Bazley's bounds for two particles on a sphere around a magnetic monopole, with van der Waals repulsion

Two charged particles on a sphere that is pierced evenly by five flux quanta have H = ½(π₁² + π₂²) + V, with V = 80/r⁶ along the chord r, for unit radius. The π are kinetic momenta, every Landau level is kept, and there is no Zeeman term. E is the lowest level with total angular momentum 0, whose states are spatially antisymmetric.

Bounds are rounded outwards (lower ones down, upper ones up); a tiny safety margin can shift even round values. Gaps come from the printed numbers.

Write the state as f(r) times the free state in the lowest Landau level. On f, H = 5/2 + K + V, and means ⟨…⟩ have the weight r¹¹ on [0, 2]. Here Krᵏ = ¼k(k + 12) rᵏ − k(k + 10) rᵏ⁻², so Kr² = −24 + 7r². ⟨Krᵏ⟩ = 0 gives ⟨r⁻⁶⟩ = 1/32, ⟨r⁻⁴⟩ = 3/32, ⟨r⁻²⟩ = 3/10, ⟨r²⟩ = 24/7, ⟨r⁴⟩ = 12, ⟨r⁶⟩ = 128/3, ⟨r⁸⟩ = 768/5 and ⟨r¹⁰⟩ = 6144/11.

K has eigenfunctions f₀ = 1 and f₁ = 1 − (7/24)r², at 0 and 7, and ⟨f₁²⟩ = ⟨1 − (7/12)r² + (49/576)r⁴⟩ = 1 − 2 + 49/48 = 1/48. If P projects on the first n, Schwarz's inequality gives Bazley's V ≥ P(PV⁻¹P)⁻¹P. K plus this smaller operator is an n × n matrix with all other levels untouched, so its levels are lower bounds. V⁻¹ = r⁶/80 needs
⟨f₀|r⁶|f₀⟩ = ⟨r⁶⟩ = 128/3
⟨f₀|r⁶|f₁⟩ = ⟨r⁶ − (7/24)r⁸⟩ = 128/3 − 224/5 = −32/15
⟨f₁|r⁶|f₁⟩ = ⟨r⁶ − (7/12)r⁸ + (49/576)r¹⁰⟩ = 128/3 − 448/5 + 1568/33 = 32/55.
Normalized, V⁻¹ ≈ [[0.5333, −0.1848], [−0.1848, 0.3491]], which is inverted before rounding.
n = 1 gives the level 80/(128/3) ≈ 1.875 < 7, so E − 5/2 ≥ 1.875.
For n = 2, inverting and adding K gives [[2.2959, 1.2151], [1.2151, 10.5077]], with lowest eigenvalue 6.4018 − √(4.1059² + 1.2151²) ≈ 2.120 < 16, so E − 5/2 ≥ 2.119.

From above, ⟨1/r⁶ − (7/24)/r⁴⟩ = 1/32 − 7/256 = 1/256 and ⟨1/r⁶ − (7/12)/r⁴ + (49/576)/r²⟩ = 1/32 − 7/128 + 49/1920 = 1/480 give the Ritz matrix [[2.500, 2.165], [2.165, 15.000]], with lowest eigenvalue 8.75 − √(6.25² + 2.165²) ≈ 2.136. Here are the bounds on E − 5/2, with gaps relative to V's shift of this level, about 2.13.
n | lower | upper | gap
1 | 1.875 | 2.501 | 29%
2 | 2.119 | 2.136 | 0.80%
4 | 2.13087 | 2.13148 | 0.029%
8 | 2.1310797 | 2.1310828 | 0.00015%
16 | 2.1310804083 | 2.1310804095 | 5.6×10⁻⁸%
Altogether 4.6310804083 ≤ E ≤ 4.6310804095.